The vertical singlet–triplet gap of benzonitrile, by partitioning

Benzonitrile, C₇H₅N, is the planar ring C(CN)–CH–CH–CH–CH–CH, numbered 1 to 6 in that order, with C7–N8 on C1. The ring atoms lie on a circle in the yz plane, with z pointing from its centre to C1 and numbers increasing from +z towards +y, and outside bonds are radial. Its bonds, and their symmetric copies, are C1–C2 = 1.41, C2–C3 = 1.40, C3–C4 = 1.40, C1–C7 = 1.44, C7–N8 = 1.16 and C–H = 1.09 Å. Ĥ is the Coulomb Hamiltonian of 8 π electrons (46 more are frozen) in 8 orbitals: π₁² π₂² π₃² π₄² of Hartree–Fock (RHF) in cc-pVDZ, and the 4 virtual π combinations closest to the STO-3G space. Its rounded integrals define a finite-basis problem, not the continuum one. Energies are in mEh, with totals counted from E(RHF) = −322.461 Eh. The Fock levels are π₁ −548 (24% on C1), π₂ −478 (34% on N8), π₃ −362, π₄ −355 (29% on C1), π₅ 165 (26% on C4), π₆ 212, π₇ 349 (31% on C7) and π₈ 465 (23% on C1). Percentages are uncertified weights of orbitals on atoms and, below, of vectors in excitations i → a of the RHF determinant (only the largest are listed). The active orbitals are then relaxed to minimize the mean energy of the two states below (CASSCF), and keep their names.

Bound G = E(triplet) − E(singlet) between the lowest states of each spin in these orbitals (labels in C₂v), from growing sets of perturbatively selected configurations. Bounds are rounded outwards. Widths are taken from the printed bounds; other table entries, intermediate steps and diagnostics use unrounded values.

As an exception, the bounds on G come from the printed bounds on the two energies. The Ritz bound U is rounded up.

Each set starts from the heaviest configuration in its spin's lowest state, as found by an untimed diagonalization. The kept configurations give a Ritz bound U, with residual r. Replacing Ĥ's block among the others by anything smaller gives a lower bound, as a small Schur complement. Two choices are a flat floor q, and a scaled diagonal U + κ(D − U), with D each configuration's mean energy. The best q and κ are found from that whole block, and proved by Cholesky factorizations. For small r, the scaled bound is usually about U − e₂/κ, where e₂ = Σr²/(D − U) is the second-order correction.

The singlet (924 ¹A₁ states) starts from RHF's occupations. Its largest second-order terms are 13.4 (π₃ π₄ → π₅ π₆), 11.1 (π₃² → π₆²) and 7.29 (π₄² → π₅²). With a residual norm of 271.51 and q = 179, the flat bound is 90.88 − √(88.12² + 271.51²) ≈ −194.6.
kept | ms | U | ‖r‖ | q | flat bound | e₂ | κ | scaled bound | state that limits κ
1 | 420 | 2.8 | 272 | 179 | −194.6 | 89.4 | 0.25 | −180.9 | 19% π₄² → π₅²
5 | 480 | −26.8 | 250 | 195 | −195.6 | 60.0 | 0.32 | −163.5 | 16% π₂ π₄ → π₅²
21 | 470 | −63.7 | 185 | 197 | −169.2 | 27.8 | 0.38 | −132.0 | 15% π₂ π₄ → π₅²
68 | 440 | −90.5 | 105 | 257 | −131.0 | 6.84 | 0.46 | −107.8 | 4.7% π₂ π₄ → π₅²
183 | 580 | −95.8 | 70.4 | 385 | −109.1 | 2.74 | 0.51 | −102.0 | 2.9% π₂ π₃² → π₅² π₈
416 | 940 | −98.6 | 34.6 | 428 | −101.5 | 0.605 | 0.62 | −99.8 | 3.2% π₂ π₃² → π₅² π₈
With 183 kept, the scaled bound is 2.6 under the uncertified −99.383, and the flat one 9.7. Plain U − e₂ is no bound: with 1 kept it gives −86.6, above that −99.383.

The triplet (1176 ³A₁ states) starts from π₄ → π₅. Left outside is a state that is 81% π₃ → π₆, too low for a useful κ. With a residual norm of 274.40 and q = 64, the flat bound is 120.12 − √(56.12² + 274.40²) ≈ −160.0.
kept | ms | U | ‖r‖ | q | flat bound | e₂ | κ | scaled bound | state that limits κ
1 | 420 | 176.3 | 274 | 64 | −160.0 | – | – | – | 81% π₃ → π₆
8 | 840 | 130.2 | 260 | 181 | −110.8 | 81.8 | 0.12 | −86.4 | 25% π₃ π₄ → π₅ π₆
28 | 870 | 94.0 | 214 | 185 | −89.5 | 44.4 | 0.20 | −46.6 | 27% π₃ π₄ → π₅ π₆
88 | 760 | 63.9 | 162 | 242 | −56.8 | 21.2 | 0.39 | 5.7 | 42% π₂ → π₅
223 | 950 | 42.0 | 99.7 | 285 | −16.3 | 6.57 | 0.49 | 25.5 | 2.7% π₁ π₂ π₄ → π₆² π₇
537 | 2200 | 35.7 | 55.6 | 798 | 30.7 | 1.76 | 0.62 | 32.3 | 2.3% π₁² π₂ π₄ → π₅ π₆² π₈
With 223 kept, the scaled bound is 8.0 under the uncertified 33.460, and the flat one 50. Plain U − e₂ is no bound: with 8 kept it gives 48.4, above that 33.460. Ignoring the signs outside the kept 223, as Gershgorin's discs do, would cut κ from 0.49 to −0.79.

Factorizations show that no other symmetry of either spin in this space falls below its bound. Row by row, with the better lower bound, G lies in [−162.8, 357.2], [−59.6, 293.7], [17.1, 226.0], [96.2, 171.7], [121.3, 144.0] and [130.9, 135.5]. The last is [3.56, 3.69] eV, with a width of 3.5% of the uncertified |G| = 132.8 mEh. In this space the singlet is lower, as row 3 is the first to show.